Ground-state bootstrap of a ring of double wells with one diagonal

On the whole of ℝ⁴, with ħ = 1, H = ½(p_x² + p_y² + p_z² + p_w²) + V and
  V = −0.5(x² + y² + z² + w²) + (x⁴ + y⁴ + z⁴ + w⁴) + 0.25[(x − y)² + (x − z)² + (y − z)² + (z − w)²] + (x − w)².
Bound the ground energy E₀ on both sides.

Bounds, including derived ones, are rounded outwards (lower ones down, upper ones up). Widths, growth factors and percentages come from the printed numbers, and keep two significant digits.

Expanded, V = x⁴ + y⁴ + z⁴ + w⁴ + x² − 0.5xy − 0.5xz − 2xw − 0.5yz + 0.25z² − 0.5zw + 0.75w². The ground state is invariant under (x, y, z, w) → (−x, −y, −z, −w). The partial derivatives of V are
  V_x = 4x³ + 2x − 0.5y − 0.5z − 2w
  V_y = 4y³ − 0.5x − 0.5z
  V_z = 4z³ − 0.5x − 0.5y + 0.5z − 0.5w
  V_w = 4w³ − 2x − 0.5z + 1.5w
Stationarity, ⟨[H, O]⟩ = 0, gives
  O = xp_x: ⟨p_x²⟩ = 4⟨x⁴⟩ + 2⟨x²⟩ − 0.5⟨xy⟩ − 0.5⟨xz⟩ − 2⟨xw⟩
  O = yp_y: ⟨p_y²⟩ = 4⟨y⁴⟩ − 0.5⟨xy⟩ − 0.5⟨yz⟩
  O = zp_z: ⟨p_z²⟩ = 4⟨z⁴⟩ − 0.5⟨xz⟩ − 0.5⟨yz⟩ + 0.5⟨z²⟩ − 0.5⟨zw⟩
  O = wp_w: ⟨p_w²⟩ = 4⟨w⁴⟩ − 2⟨xw⟩ − 0.5⟨zw⟩ + 1.5⟨w²⟩
  O = xp_y − yp_x: −4⟨x³y⟩ + 4⟨xy³⟩ − 0.5⟨x²⟩ − 2⟨xy⟩ − 0.5⟨xz⟩ + 0.5⟨y²⟩ + 0.5⟨yz⟩ + 2⟨yw⟩ = 0
  O = xp_z − zp_x: −4⟨x³z⟩ + 4⟨xz³⟩ − 0.5⟨x²⟩ − 0.5⟨xy⟩ − 1.5⟨xz⟩ − 0.5⟨xw⟩ + 0.5⟨yz⟩ + 0.5⟨z²⟩ + 2⟨zw⟩ = 0
So E₀ = ⟨ε⟩, with ε = 3x⁴ + 3y⁴ + 3z⁴ + 3w⁴ + 2x² − xy − xz − 4xw − yz + 0.5z² − zw + 1.5w².

Every state has ⟨O†O⟩ ≥ 0, and the ground state also has ⟨O†[H, O]⟩ ≥ 0, as O cannot lower its energy. For O = ∂_x + W, with a polynomial W, these are ⟨P⟩ ≥ 0 and ⟨N⟩ ≥ 0, where
  P = xV_x + W² − W_x, N = ½V_xx − 2WV_x + 0.5|∇W|², and likewise in the other variables.

From below:
  O = ∂_x + 1.7x − 0.2y − 0.2z − 0.6w: P₁ = 4x⁴ + 4.89x² − 1.18xy − 1.18xz − 4.04xw + 0.04y² + 0.08yz + 0.24yw + 0.04z² + 0.24zw + 0.36w² − 1.7
  O = ∂_y − 0.2x + 1.3y − 0.2z − 0.1w: P₂ = 4y⁴ + 0.04x² − 1.02xy + 0.08xz + 0.04xw + 1.69y² − 1.02yz − 0.26yw + 0.04z² + 0.04zw + 0.01w² − 1.3
  O = ∂_z − 0.2x − 0.2y + 1.4z − 0.2w: P₃ = 4z⁴ + 0.04x² + 0.08xy − 1.06xz + 0.08xw + 0.04y² − 1.06yz + 0.08yw + 2.46z² − 1.06zw + 0.04w² − 1.4
  O = ∂_w − 0.6x − 0.1y − 0.2z + 1.6w: P₄ = 4w⁴ + 0.36x² + 0.12xy + 0.24xz − 3.92xw + 0.01y² + 0.04yz − 0.32yw + 0.04z² − 1.14zw + 4.06w² − 1.6
  ε − 0.5P₁ − 0.5P₂ − 0.5P₃ − 0.5P₄ = x⁴ + y⁴ + z⁴ + w⁴ − 0.665x² − 0.04xz − 0.08xw − 0.89y² − 0.02yz + 0.13yw − 0.79z² − 0.04zw − 0.735w² + 3
This is 2.27 plus a sum of squares, whose exact Gram matrix has size 10.
Hence E₀ ≥ 2.27.

From above:
  O = ∂_x + 2.9x: N₅ = −23.2x⁴ − 5.6x² + 2.9xy + 2.9xz + 11.6xw + 5.205
  O = ∂_y + 2.7y: N₆ = −21.6y⁴ + 2.7xy + 6y² + 2.7yz + 3.645
  O = ∂_z + 2.7z: N₇ = −21.6z⁴ + 2.7xz + 2.7yz + 3.3z² + 2.7zw + 3.895
  O = ∂_w + 2.9w: N₈ = −23.2w⁴ + 11.6xw + 2.9zw − 2.7w² + 4.955
  −ε − 0.17N₅ − 0.18N₆ − 0.19N₇ − 0.17N₈ = 0.944x⁴ + 0.888y⁴ + 1.104z⁴ + 0.944w⁴ − 1.048x² + 0.021xy − 0.006xz + 0.056xw − 1.08y² + 0.001yz − 1.127z² − 0.006zw − 1.041w² − 3.12335
This is −4.4 plus a sum of squares, whose exact Gram matrix has size 10.
Hence E₀ ≤ 4.4.

Give weight 1 to x, y, z and w and weight 2 to each momentum. Both conditions, for all O up to a total weight, and stationarity, for products of two such O, form a semidefinite program in the moments. Its least and greatest ⟨H⟩ bound E₀, and its duals are checked exactly. The width between the bounds is relative to the zero-point energy, E₀ − min V ≈ 3.37.

constraints | free moments | lower | upper | width | seconds
⟨V⟩ with position moments only | 45 | −0.2501 | none | — | 0.03
weight 2, without ⟨O†[H, O]⟩ ≥ 0 | 39 | 2.38 | none | — | 0.04
weight 2 (19 operators) | 39 | 2.38 | 4.27 | 0.56 | 0.06
weight 3 (55 operators) | 143 | 3.1097 | 3.193 | 0.025 | 3

Trial states give E₀ ≤ 3.199 (Hartree product) and E₀ ≤ 3.1161 (15 oscillator states a variable). The bootstrap's upper bound passes the first at weight 3.

With constraints left out at weight 3, each bound's distance from the opposite end of the best interval, [3.1097, 3.1161], grows by the factor in brackets:

restriction | lower | upper
no O above weight 2 mixes three variables | 3.1096 (×1.0) | 3.193 (×1.0)
⟨O†O⟩ only without momenta | 1.28 (×290) | 4.12 (×12)
⟨O†O⟩ only to weight 2 | 2.38 (×120) | 4.27 (×14)
no O of weight 3 acts on x | 2.96 (×24) | 3.42 (×3.7)
no O of weight 3 acts on w | 2.94 (×28) | 3.44 (×4.0)

The same constraints bound other means. The further columns are uncertified.

mean of | certified at weight 3 | a loose optimum at weight 2, without ⟨O†[H, O]⟩ ≥ 0 | Hartree product state
x² | [0.246, 0.261] | 0.36 | 0.23
y² | [0.278, 0.299] | 0.42 | 0.29
z² | [0.267, 0.284] | 0.40 | 0.27
w² | [0.255, 0.271] | 0.38 | 0.24
xy | [0.015, 0.033] | 0.077 | 0 within 10⁻⁴
zw | [0.020, 0.037] | 0.090 | 0 within 10⁻⁴
yw | [0.002, 0.022] | 0.055 | 0 within 10⁻⁴
x⁴ | [0.176, 0.189] | 0.13 | 0.15
p_x² | [1.068, 1.094] | 0.86 | 1.08

The covariance of x and y is in [0.015, 0.033], so they are correlated. The variance of y is at least 0.278, so the dipole sum rule makes its polarizability at least 4 × 0.278² ≥ 0.309. A Gaussian with variances 0.23, 0.28, 0.26 and 0.24 gives E₀ ≤ 3.237, above the best upper bound by 3.6% of the zero-point energy.